Raising a lower bound a few operators at a time: 4 electrons in 4 orbitals of Cu(CH₃)₃

Cu(CH₃)₃, trigonal planar at the metal. Bond lengths in Å: Cu–C2, Cu–C6, Cu–C10 1.91. We keep 4 electrons in 4 localized ROHF/def2-SVP orbitals of the triplet, and freeze the other 52. Filled in the mean field: 1 = s(Cu) + sp(C2) + sp(C6) + sp(C10). Half filled: 2 = σ*(C2–Cu–C10), 3 = σ*(C6–Cu–C10). Empty: 4 = s(Cu).

Let a_p and b_p remove an up and a down electron from orbital p, and E_pq = a_p†a_q + b_p†b_q. Then H = Σ h_pq E_pq + ½ Σ (pq|rs) (E_pq E_rs − δ_qr E_ps) is defined by these rounded integrals, with h_pq = h_qp and (pq|rs) = (qp|rs) = (rs|pq). Any others are set to zero. That can drop small repulsion integrals, apart from their mean field, which we add to h. With that and the rounding, this H is only a model of the active space. Energies are in millihartree.
h11 = −1364, h22 = −1231, h33 = −1231, h44 = −728, h14 = −15
(11|11) = 325, (11|22) = 326, (11|33) = 326, (11|44) = 296, (22|22) = 386, (22|33) = 324, (22|44) = 301, (33|33) = 386, (33|44) = 301, (44|44) = 284
(12|12) = 82, (13|13) = 82, (14|14) = 34, (23|23) = 31, (24|24) = 33, (34|34) = 33
(11|14) = −9, (22|12) = 31, (22|13) = −31, (22|14) = −7, (22|24) = −20, (22|34) = 20, (33|12) = −31, (33|13) = 31, (33|14) = −7, (33|24) = 20, (33|34) = −20, (44|14) = −5
(12|23) = −31, (12|24) = −38, (13|23) = −31, (13|34) = −38, (23|24) = 20, (23|34) = 20

E₀ is the lowest energy of this finite-basis H for 4 electrons with total spin 1. ⟨H⟩ is linear in the moments γ_pq = ⟨E_pq⟩ and Γ(pq|rs) = ⟨E_pq E_rs⟩ − δ_qr γ_ps, the spin-free one- and two-electron reduced density matrices (RDMs). As H is real, we can take the state to be real, with γ_pq = γ_qp and Γ(pq|rs) = Γ(rs|pq) = Γ(qp|sr). Minimizing ⟨H⟩ over all values of the moments that meet a chosen set of necessary conditions is a semidefinite program, and gives a lower bound (the variational 2-RDM method, or bootstrap).

Our operators are the excitations E_pq, the triplet excitations M_pq = √6 b_p†a_q, the singlet pairs S_pq = b_q a_p + b_p a_q, the triplet pairs T_pq = √6 a_q a_p, the hole pairs S† and T†, and c_p = √2 a_p and c†. The square roots only clear fractions. Averaging a state over all directions of its spin leaves γ and Γ unchanged, so we always do so, for trial states too. Then γ and Γ determine the averages of our operators' products. Normal ordering gives
⟨E_pq†E_rs⟩ = δ_pr γ_qs + Γ(qp|rs)
⟨M_pq†M_rs⟩ = 3δ_pr γ_qs − Γ(qp|rs) − 2Γ(qs|rp)
⟨S_pq†S_rs⟩ = Γ(pr|qs) + Γ(ps|qr)
For holes, add 2δ_pq w_rs + 2δ_rs w_pq − δ_ps w_rq − δ_rq w_ps to each Γ(pq|rs), where w = δ − γ.

The N-representability conditions that we impose are:
- Sum rules, two for the number of electrons and one for the total spin: R = Σ γ_pp − 4, R_pq = Σ_r Γ(pq|rr) − 3γ_pq and V = Σ Γ(pq|qp) + 4 are zero.
- Box bounds: 0 ≤ γ_pp ≤ 2, 0 ≤ Γ(pp|qq) ≤ 4, and any other γ is within ±1 and Γ within ±2.
- ⟨A†A⟩ ≥ 0 for each single operator A above.
- The square O†O has ⟨O†O⟩ ≥ 0 for every real combination O of the operators in a chosen basis, so that their moment matrix ⟨A†B⟩ is positive semidefinite. It has a block for each type of operator, and the constant 1 counts as type E. Complete blocks give the P (S, T), Q (S†, T†) and G (E, M) conditions.

This H is small enough to diagonalize, so we do that first. To make a trial state, we take the main kets of the exact lowest state, and optimize and round their amplitudes. This trial state, which we don't normalize, gives an upper bound. In its kets, pq creates the singlet pair a_p†b_q† + a_q†b_p†, pp creates a_p†b_p†, and a lone p creates a_p†.
ψ = 200|11 2 3⟩ − 12|24 1 3⟩ + 10|13 2 4⟩ − 7|44 2 3⟩
Its energy is U ≈ −3441.783, and its correlation energy, counted from its first ket, is 9.8. The orbitals hold 1.99, 1.00, 1.00 and 0.01 electrons. By the gap we mean U minus the lower bound, and by a gain or loss a rise or fall of the lower bound. We also solve with complete blocks beforehand, and use that bound and E₀ to judge our progress and decide when to stop.

We start from an empty basis, and add 17 operators by a quick search that, after each solve, takes the candidate with the highest estimated gain per operator. That gives this basis:
Block E: all but the constant, E11, E14, E41 and E44
Block S†: S11†, S14†, S22†, S33†, S44†
The bound is then −3448.14.

At each step we look for single operators or small groups that would rule out the current minimizer, and shortlist them, mainly by cheap estimates that use ψ. We try each candidate by solving again, and keep the one that raises the bound most per operator. Those that we show or work through are picked afterwards: the winner, and a sample that favours large gains and violations. Choices are made before rounding, and ties or very near ties are broken arbitrarily. Gains, losses and computed bounds follow from the rounded gaps, so a very small gain or loss shows as zero. Moments, matrix entries, weights and other diagnostics are each rounded from unrounded values, so they can disagree in the last digits, or show as zero when small. Numbers are computed in floating point unless they are called proved. Proved bounds are rounded outwards, and the windows between them come from the printed numbers, as do percentages. By the minimizer we mean the optimal moments, taken near their analytic centre if they aren't unique.

The dual solution is a certificate: it writes ⟨H⟩ as the bound plus nonnegative terms, such as weighted squares. A term's slack is its value in ψ, so the slacks add up to the gap and show where the bound, or ψ, falls short. In a tight certificate, an operator's square can therefore have a large weight only if the operator nearly annihilates ψ. A certificate's split into squares isn't unique, so squares that we quote in different places can come from different splits. If a square averages to −v at the minimizer, forcing it up to zero should raise the bound by about kv²/2, where k is its stiffness. A new operator often gains more than that, since it allows other squares too. One extra solve gives the stiffness of every square: 1/k = gᵀ(∇²Φ)⁻¹g, where g is the gradient of that average with respect to the independent moments, and Φ = −μ Σ log det is the interior-point solver's barrier, summed over the blocks and scalar inequalities, at the central path's point with μ = gap/200.

Step 1. The gap is 6.36. We try 21 candidates, and show 6.
Terms with most slack, taking at most one from each block: the square of S11† + 0.4 S22† + 0.4 S33† + 0.16 S14† + … with weight 58 has 2.6; the square of S12† with weight 85 has 1.1; the square of S13† with weight 85 has 0.9.
The off-diagonal moments that lower the minimizer's energy most, relative to ψ, are Γ(14|14) = −0.25 (−0.07 in ψ; coefficient 34 in ⟨H⟩, counting every term with this moment), Γ(13|34) = 0.18 (0.10 in ψ; coefficient −76 in ⟨H⟩), Γ(12|24) = 0.18 (0.11 in ψ; coefficient −76 in ⟨H⟩) and Γ(14|22) = 0.05 (0.01 in ψ; coefficient −14 in ⟨H⟩).
add | lowest eigenvector of the enlarged matrix | eigenvalue −v | eigenvector's square in ψ | k | kv²/2 | gain
E14, E41, E44 | 0.7 E14 + 0.7 E44 + 0.2 E41 + … | −0.30 | 0.053 | 30 | 1.4 | 3.23
M14, M41 | M14 − 0.1 M41 | −0.065 | 0.073 | 720 | 1.5 | 2.03
M14, M44 | 0.7 M14 − 0.7 M44 | −0.68 | 0.033 | 6.1 | 1.4 | 0.70
M31, M34 | M34 + 0.2 M31 | −0.054 | 0.056 | 0.089 | <0.01 | 0.00
S11, S44 | S44 + 0.1 S11 | −0.064 | 0.033 | 1000 | 2.0 | 1.69
S12†, S24† | S12† − 0.3 S24† | −0.078 | 0.024 | 0.12 | <0.01 | 0.00
We keep E14, E41 and E44. To see why E14 and E41 go together, note that E14|44 2 3⟩ = E41|11 2 3⟩. These kets have amplitudes −7 and 200 in ψ, so they cancel in E14 + 0.035 E41. Its square averages to 0.00010 in ψ, against 0.0025 for E14 alone. The new certificate has E41 in the square of E14 + 0.07 E41 + …, with weight 145, and its cross terms with E41 supply 19 of the coefficient 34 of Γ(14|14) in ⟨H⟩.

Step 2. The gap is 3.13. We try 21 candidates, and show 8.
Terms with most slack: the square of S12† with weight 59 has 0.8; the square of S13† with weight 59 has 0.7.
(a) The minimizer has Γ(11|22) = 1.970 (1.986 in ψ) and γ22 = 1.009 (1.000 in ψ). For A = S12† and B = S24†,
⟨A†A⟩ = 2 − γ11 − γ22 + Γ(11|22) + Γ(12|21) = 0
⟨A†B⟩ = −γ14 + Γ(12|24) + Γ(14|22) = 0.13, ⟨B†B⟩ = 2 − γ22 − γ44 + Γ(22|44) + Γ(24|42) = 0.99
So O = A − 0.1B has ⟨O†O⟩ = −0.016, against 0.0006 in ψ.
Adding S12† and S24† would give the enlarged matrix the lowest eigenvalue −0.016, whose eigenvector's square has stiffness 310, which suggests a gain of 0.04. They gain 0.86, and separately they gain 0.00 and 0.00.
(b) The minimizer has Γ(14|14) = −0.13 (−0.07 in ψ; coefficient 34 in ⟨H⟩) and Γ(11|44) = 0.018 (0.012 in ψ). For A = M14, B = M33 and C = M41,
⟨A†A⟩ = 3γ44 − 2Γ(11|44) − Γ(14|41) = 0.010
⟨A†B⟩ = −2Γ(13|34) − Γ(14|33) = −0.25, ⟨B†B⟩ = 3γ33 − 3Γ(33|33) = 2.97
⟨A†C⟩ = −3Γ(14|14) = 0.39, ⟨B†C⟩ = −2Γ(13|34) − Γ(14|33) = −0.25, ⟨C†C⟩ = 3γ11 − 2Γ(11|44) − Γ(14|41) = 5.87
So O = A + 0.1B − 0.06C has ⟨O†O⟩ = −0.033, against 0.017 in ψ.
Adding M14, M33 and M41 would give eigenvalue −0.035 and stiffness 1400, so we expect 0.86. They gain 0.77.
Gains from other candidates: M14, M22 and M41 → 0.77; M14 and M41 → 0.27; S11 and S44 → 0.29; S22, S33 and S44 → 0.51; S33 and S44 → 0.22; S13† and S34† → 0.86.
We keep S12† and S24†. Note that S12†|24 1 3⟩ = −S24†|11 2 3⟩ and S12†|13 2 4⟩ = S24†|11 2 3⟩. In ψ, |24 1 3⟩, |13 2 4⟩ and |11 2 3⟩ have amplitudes −12, 10 and 200, so they cancel in S12† − 0.11 S24†. Its square averages to 0.00047 in ψ, against 0.013 for S12† alone. The new certificate has S24† in the square of S12† − 0.21 S33† + 0.14 S22† − 0.1 S24† + …, with weight 81, and its cross terms with S24† supply −16 of the coefficient −76 of Γ(12|24) in ⟨H⟩.

Step 3. The gap is 2.268. We try 22 candidates, and show 11.
Slack in each block or other part of the certificate, leaving out any that rounds to zero: box bounds 0.04, single operators 0.67, E 1.05, S† 0.51.
Terms with most slack: the square of S13† with weight 56 has 0.6; the square of S11† + 0.7 S22† + 0.61 S33† + 0.21 S14† + … with weight 41 has 0.5; the square of E34 − 0.77 E13 + 0.18 E23 + 0.15 E22 + … with weight 130 has 0.39.
(a) The minimizer has Γ(24|24) = −0.030 (0.000 in ψ; coefficient 33 in ⟨H⟩), Γ(34|34) = −0.029 (0.000 in ψ; coefficient 33 in ⟨H⟩), Γ(14|14) = −0.13 (−0.07 in ψ; coefficient 34 in ⟨H⟩), Γ(11|11) = 1.96, Γ(12|12) = 0.00, Γ(13|13) = 0.00, Γ(22|22) = 0.01, Γ(23|23) = 0.002, Γ(33|33) = 0.01 and Γ(44|44) = 0. For O = S44 + 0.6 S22 + 0.5 S33 + 0.1 S11,
⟨O†O⟩ = 2Γ(44|44) + 0.72Γ(22|22) + 0.5Γ(33|33) + 0.02Γ(11|11) + 2.4Γ(24|24) + 2Γ(34|34) + 0.4Γ(14|14) + 1.2Γ(23|23) + 0.24Γ(12|12) + 0.2Γ(13|13) = 0.051 (diagonal) − 0.180 (cross terms) = −0.129, against 0.017 in ψ.
Adding S11, S22, S33 and S44 would give eigenvalue −0.083 and stiffness 180, so we expect 0.62. They gain 0.867.
(b) The minimizer has Γ(33|44) = 0.022 (0.014 in ψ). For A = M34 and B = M31,
⟨A†A⟩ = 3γ44 − 2Γ(33|44) − Γ(34|43) = 0.0007
⟨A†B⟩ = 3γ14 − Γ(13|34) − 2Γ(14|33) = −0.109, ⟨B†B⟩ = 3γ11 − 2Γ(11|33) − Γ(13|31) = 2.98
So O = A + 0.04B has ⟨O†O⟩ = −0.0033, against 0.013 in ψ.
Adding M31 and M34 would give eigenvalue −0.0033 and stiffness 2800, so we expect 0.015. They gain 0.017.
(c) The minimizer has Γ(22|22) = 0.007. For O = S44 + 0.9 S22,
⟨O†O⟩ = 2Γ(44|44) + 1.62Γ(22|22) + 3.6Γ(24|24) = 0.000 + 0.011 − 0.108 = −0.097, against 0.005 in ψ.
Adding S22 and S44 would give eigenvalue −0.053 and stiffness 130, so we expect 0.18. They gain 0.263.
Gains from other candidates: the constant → 0.071; E11 → 0.071; M11 and M13 → 0.001; M11, M13 and M14 → 0.002; S11 and S44 → 0.277; S22, S33 and S44 → 0.568; S13† → 0.048; S23† → 0.007.
We keep S11, S22, S33 and S44. Note that S44|44 2 3⟩ = S11|11 2 3⟩. These kets have amplitudes −7 and 200 in ψ, so they cancel in S44 + 0.035 S11. Its square averages to 0 in ψ, against 0.0048 for S44 alone. The new certificate has S11 in the square of S44 + 0.28 S22 + 0.26 S33 + 0.06 S11, with weight 17.

Step 4. The gap is 1.401. We try 17 candidates, and show 8.
Terms with most slack: the square of S13† with weight 42 has 0.46; the square of E14 + 0.06 E41 + 0.04 E12 + … with weight 149 has 0.22.
(a) The minimizer has Γ(11|13) = 0.037 (0.00 in ψ; coefficient 0 in ⟨H⟩), γ11 = 1.974, γ13 = 0.011, γ33 = 1.008, Γ(11|11) = 1.955, Γ(11|33) = 1.975 and Γ(13|31) = −0.993. For O = S13† − 0.9 S11†,
⟨O†O⟩ = [2 − γ11 − γ33 + Γ(11|33) + Γ(13|31)] + 0.81[4 − 4γ11 + 2Γ(11|11)] − 1.8[2Γ(11|13) − 2γ13] = 0.000 + 0.011 − 0.094 = −0.083, against 0.015 in ψ.
Adding S13† would give eigenvalue −0.060 and stiffness 1.9, so we expect 0.003. It gains 0.024.
(b) The minimizer has Γ(11|13) = 0.04 (0.00 in ψ; coefficient 0 in ⟨H⟩) and Γ(11|34) = 0.030 (0.000 in ψ; coefficient 0 in ⟨H⟩). For A = M11, B = M13 and C = M14,
⟨A†A⟩ = 3γ11 − 3Γ(11|11) = 0.056
⟨A†B⟩ = 3γ13 − 3Γ(11|13) = −0.079, ⟨B†B⟩ = 3γ33 − 2Γ(11|33) − Γ(13|31) = 0.068
⟨A†C⟩ = 3γ14 − 3Γ(11|14) = −0.005, ⟨B†C⟩ = 3γ34 − 2Γ(11|34) − Γ(13|41) = −0.026, ⟨C†C⟩ = 3γ44 − 2Γ(11|44) − Γ(14|41) = 0.03
So O = A + B + 0.6C has ⟨O†O⟩ = −0.060, against 0.064 in ψ.
Adding M11, M13 and M14 would give eigenvalue −0.025 and stiffness 1.2, so we expect less than 0.001. They gain 0.001. The new minimizer satisfies this square mainly by moving Γ(11|13) from 0.037 to 0.025.
(c) The minimizer has Γ(22|44) = 0.007 (0.014 in ψ). For A = S24 and B = S12,
⟨A†A⟩ = Γ(22|44) + Γ(24|42) = 0.0057
⟨A†B⟩ = Γ(12|24) + Γ(14|22) = 0.113, ⟨B†B⟩ = Γ(11|22) + Γ(12|21) = 0.99
So O = A − 0.1B has ⟨O†O⟩ = −0.0070, against 0.0010 in ψ.
Adding S12 and S24 would give eigenvalue −0.0078 and stiffness 5700, so we expect 0.17. They gain 0.240, and separately they gain 0.000 and 0.006.
Gains from other candidates: the constant → 0.070; E11 → 0.070; M11 and M13 → 0.000; S23 and S24 → 0.006; S34† → 0.003.
We keep S12 and S24. Note that S24|24 1 3⟩ = −2 S12|11 2 3⟩. These kets have amplitudes −12 and 200 in ψ, so they cancel in S24 − 0.12 S12. Its square averages to 0.00047 in ψ, against 0.015 for S24 alone. The new certificate has S12 in the square of S24 − 0.12 S12 − 0.08 S22 + …, with weight 38, and its cross terms with S12 supply −8.7 of the coefficient −14 of Γ(14|22) in ⟨H⟩.

Step 5. The gap is 1.161. We try 15 candidates, and show 7.
Slack by part: single operators 0.32, E 0.59, S 0.09, S† 0.16.
(a) The minimizer has Γ(11|44) = 0.007 (0.012 in ψ) and Γ(12|44) = −0.0021 (0.0000 in ψ; coefficient 0 in ⟨H⟩). For A = S24, B = S14 and C = S12,
⟨A†A⟩ = Γ(22|44) + Γ(24|42) = 0.0132
⟨A†B⟩ = Γ(12|44) + Γ(14|42) = −0.0023, ⟨B†B⟩ = Γ(11|44) + Γ(14|41) = 0.0003
⟨A†C⟩ = Γ(12|24) + Γ(14|22) = 0.114, ⟨B†C⟩ = Γ(11|24) + Γ(12|41) = −0.001, ⟨C†C⟩ = Γ(11|22) + Γ(12|21) = 0.98
So O = A + 0.9B − 0.1C has ⟨O†O⟩ = −0.0035, against 0.0010 in ψ.
Adding S14 would give eigenvalue −0.0026 and stiffness 8000, so we expect 0.027. It gains 0.030.
(b) The minimizer has Γ(11|13) = 0.05 (0.00 in ψ; coefficient 0 in ⟨H⟩). For A = S13† and B = S11†,
⟨A†A⟩ = 2 − γ11 − γ33 + Γ(11|33) + Γ(13|31) = 0
⟨A†B⟩ = −2γ13 + 2Γ(11|13) = 0.069, ⟨B†B⟩ = 4 − 4γ11 + 2Γ(11|11) = 0.02
So O = A − 0.9B has ⟨O†O⟩ = −0.11, against 0.015 in ψ.
Adding S13† would give eigenvalue −0.078 and stiffness 1.2, so we expect 0.004. It gains 0.051.
Gains from other candidates: the constant → 0.029; E11 → 0.029; M11 and M13 → 0.000; M11, M13 and M31 → 0.000; S23 → 0.001.
We keep S13†. Since S13† puts an electron into the nearly full orbital 1, it nearly annihilates ψ, and its square averages to only 0.011 there. The new certificate has S13† in the square of S13† − 0.28 S22† + 0.21 S33† + 0.1 S11† + …, with weight 24, and its cross terms with S13† supply −27 of the coefficient −62 of Γ(12|32) in ⟨H⟩.

Step 6. The gap is 1.110. We try 11 candidates, and show 7.
(a) The minimizer has γ33 = 1.013 (1.000 in ψ). For A = S23† and B = S33†,
⟨A†A⟩ = 2 − γ22 − γ33 + Γ(22|33) + Γ(23|32) = 0
⟨A†B⟩ = −2γ23 + 2Γ(23|33) = −0.0053, ⟨B†B⟩ = 4 − 4γ33 + 2Γ(33|33) = 0.000
So O = A + B has ⟨O†O⟩ = −0.011, against 0.0001 in ψ.
Adding S23† would give eigenvalue −0.0073 and stiffness 1400, so we expect 0.037. It gains 0.111.
(b) The minimizer has Γ(14|14) = −0.12 (−0.07 in ψ; coefficient 34 in ⟨H⟩) and γ14 = 0.0129 (0.0095 in ψ; coefficient −30 in ⟨H⟩). For A = E14, B = E22, C = E41 and D = 1,
⟨A†A⟩ = γ44 + Γ(14|41) = 0.0077
⟨A†B⟩ = Γ(14|22) = 0.01151, ⟨B†B⟩ = γ22 + Γ(22|22) = 1.0018
⟨A†C⟩ = Γ(14|14) = −0.1215, ⟨B†C⟩ = Γ(14|22) = 0.012, ⟨C†C⟩ = γ11 + Γ(14|41) = 1.97
⟨A†D⟩ = γ14 = 0.01292, ⟨B†D⟩ = γ22 = 1.0006, ⟨C†D⟩ = γ14 = 0.013, ⟨D†D⟩ = 1
So O = A + 0.6B + 0.06C − 0.63D has ⟨O†O⟩ = −0.0013, against 0.0016 in ψ.
Adding the constant would give eigenvalue −0.0015 and stiffness 42000, so we expect 0.047. It gains 0.068.
(c) The minimizer has γ33 = 1.013 (1.000 in ψ) and Γ(13|31) = −1.000 (−0.989 in ψ; coefficient 82 in ⟨H⟩). For A = S13† and B = S34†,
⟨A†A⟩ = 2 − γ11 − γ33 + Γ(11|33) + Γ(13|31) = 0
⟨A†B⟩ = −γ14 + Γ(13|34) + Γ(14|33) = 0.110, ⟨B†B⟩ = 2 − γ33 − γ44 + Γ(33|44) + Γ(34|43) = 0.99
So O = A − 0.1B has ⟨O†O⟩ = −0.012, against 0.0006 in ψ.
Adding S34† would give eigenvalue −0.012 and stiffness 9300, so we expect 0.67. It gains 0.309.
Gains from other candidates: E11 → 0.068; M14, M22 and M41 → 0.005; M14, M33 and M41 → 0.024; S14 → 0.041.
We keep S34†, which puts a singlet pair into σ*(C6–Cu–C10) and s(Cu). Note that S13†|13 2 4⟩ = 2 S34†|11 2 3⟩. These kets have amplitudes 10 and 200 in ψ, so they cancel in S13† − 0.1 S34†. Its square averages to 0.00057 in ψ, against 0.011 for S13† alone. The new certificate has S34† in the square of S13† − 0.18 S22† − 0.1 S34†, with weight 56, and its cross terms with S34† supply −12 of the coefficient −76 of Γ(13|34) in ⟨H⟩.

Step 7. The gap is 0.801. We try 4 candidates.
Terms with most slack: the square of E14 + 0.06 E41 − 0.03 E44 + … with weight 150 has 0.23; the square of S11† + 0.41 S22† + 0.41 S33† − 0.1 S14† + … with weight 44 has 0.12.
(a) The minimizer has Γ(14|14) = −0.122 (−0.07 in ψ; coefficient 34 in ⟨H⟩), Γ(11|11) = 1.97, Γ(11|14) = 0.018, Γ(11|44) = 0.0088, Γ(14|41) = −0.0084, Γ(14|44) = −0.0001 and Γ(44|44) = 0.0076. For O = S14 − S44 − 0.07 S11,
⟨O†O⟩ = [Γ(11|44) + Γ(14|41)] + 2Γ(44|44) + 0.0098Γ(11|11) − 4Γ(14|44) − 0.28Γ(11|14) + 0.28Γ(14|14) = 0.0004 + 0.0152 + 0.0193 + 0.0004 − 0.0050 − 0.0342 = −0.0039, against 0.0036 in ψ.
Adding S14 would give eigenvalue −0.0020 and stiffness 3900, so we expect 0.008. It gains 0.008.
(b) The minimizer has Γ(14|14) = −0.12 (−0.07 in ψ; coefficient 34 in ⟨H⟩). For A = M14, B = M41, C = M22 and D = M33,
⟨A†A⟩ = 3γ44 − 2Γ(11|44) − Γ(14|41) = 0.0397
⟨A†B⟩ = −3Γ(14|14) = 0.367, ⟨B†B⟩ = 3γ11 − 2Γ(11|44) − Γ(14|41) = 5.94
⟨A†C⟩ = −2Γ(12|24) − Γ(14|22) = −0.222, ⟨B†C⟩ = −2Γ(12|24) − Γ(14|22) = −0.22, ⟨C†C⟩ = 3γ22 − 3Γ(22|22) = 3.00
⟨A†D⟩ = −2Γ(13|34) − Γ(14|33) = −0.222, ⟨B†D⟩ = −2Γ(13|34) − Γ(14|33) = −0.22, ⟨C†D⟩ = −Γ(22|33) − 2Γ(23|32) = 1.00, ⟨D†D⟩ = 3γ33 − 3Γ(33|33) = 3.00
So O = A − 0.06B + 0.05C + 0.05D has ⟨O†O⟩ = −0.0047, against 0.0055 in ψ.
Adding M14, M22, M33 and M41 would give eigenvalue −0.0046 and stiffness 17000, so we expect 0.18. They gain 0.214.
Gains from other candidates: the constant → 0.008; E11 → 0.008.
We keep M14, M22, M33 and M41.

With 17 operators added, the bound is −3442.370 and the gap is 0.587. We stop here, because little is left to gain in this way.

To judge what completing one block would gain, we can add up kv²/2 over the negative eigenvectors that it would have at the last minimizer:
block | lowest eigenvalue | Σ kv²/2 | gain
E | −0.0029 | 0.028 | 0.048
M | −0.0028 | 0.017 | 0.056
S | −0.0053 | 0.044 | 0.145
S† | −0.0012 | 0.001 | 0.016
T | 0.013 | 0 | 0.000
T† | 0.015 | 0 | 0.000
Completing every block, which gives all of P, Q and G, would leave a gap of 0.413. Adding the T1 and T2 conditions as well, ⟨O†O + OO†⟩ ≥ 0 for every cubic O, would leave 0.059.

For a proof in whole numbers, we take the conditions that we chose, and leave out operators or split blocks wherever that loses little. We then search for whole numbers near their sum-of-squares certificate for 400⟨H⟩, by lattice reduction and simulated annealing, having found nothing good enough for 40⟨H⟩ or 100⟨H⟩. Each Gram matrix Z below is given by its lower triangle. It is positive semidefinite, since in Gaussian elimination no pivot is negative, and a zero pivot has only zeros beside it, and so Σ Z_AB ⟨A†B⟩ ≥ 0.

E12: 50240
E13: 0 50169
E24: −20112 0 43045
E34: 0 −20039 0 43034
E14: 0 0 0 0 22452
E32: −11511 −11503 6832 6830 0 5900
E23: −11517 −11512 6828 6829 −1 5436 5873
E33: −11512 11511 6830 −6828 −243 0 0 5619
E22: 11512 −11511 −6830 6828 −288 0 0 −5611 5616
E21: 2616 0 −5608 −2 0 −883 −889 −888 888 731
E31: 0 2624 2 −5553 0 −888 −897 889 −889 0 717
E43: 2 −5101 −1 2056 0 1171 1170 −1172 1172 0 −269 519
E42: −5095 −2 2062 1 0 1172 1168 1170 −1170 −268 0 0 517
E44: 0 0 0 0 −2314 0 0 45 11 0 0 0 0 251
E41: 0 0 0 0 1188 1 0 −12 −16 0 0 0 0 −122 63
Pivots: 50240, 50169, 34994, 35030, 22452, 341, 262, 54, 0.35, 0.23, 0.18, 0.08, 0.09, 2.8, 0.09

M14: 31862
M22: 1721 93
M33: 1721 93 93
M41: −1482 −80 −80 69
Pivots: 31862, 0.04, 0, 0.010

S44: 3147
S33: 1886 1247
S22: 1891 1103 1243
S11: 168 100 100 9
Pivots: 3147, 117, 99, 0.01

S33†: 14859
S22†: −721 14842
S14†: 2554 2590 11621
S11†: 6788 6792 −1980 8470
S44†: 386 378 38 415 22
Pivots: 14859, 14807, 10685, 89, 0.02

S12†: 12311
S24†: −1215 120
Pivots: 12311, 0.09

S13†: 12396
S34†: −1264 129
Pivots: 12396, 0.11

Single squares, with |O|² = O†O: 41877|S14|² + 31481|S23†|²
Sum rules: −287254 R + 63283 R11 + 720 R14 + 54806 R22 + 54721 R33 + 65452 R44 − 15241 V
Subtract the averages of all these from 400⟨H⟩. For example, these coefficients of 400⟨H⟩ split as follows:
Γ(12|21): 32800 = 50971 (E) + 12311 (S†) − 30482 (sum rules)
Γ(12|24): −30400 = −21406 (E) − 6564 (M) − 2430 (S†)
Γ(13|31): 32800 = 50886 (E) + 12396 (S†) − 30482 (sum rules)
Γ(13|34): −30400 = −21308 (E) − 6564 (M) − 2528 (S†)
Γ(23|32): 12400 = 11773 (E) − 372 (M) + 31481 (single squares) − 30482 (sum rules)
The remainder is −1376940 − 7γ11 + 29Γ(11|44) + 128Γ(22|22) + 168Γ(33|33) + 8Γ(33|44), which by the box bounds is at least −1376954.
So E₀ ≥ −1376954/400. The computed bound was −3442.370, so this shorter proof gives up 0.015.

With the trial state, we have proved −3442.385 ≤ E₀ ≤ −3441.782, a window of 0.603, or 6.2% of ψ's correlation energy. Our earlier diagonalization gave E₀ ≈ −3441.842, so the lower bound is off by 0.543 and the upper by 0.060.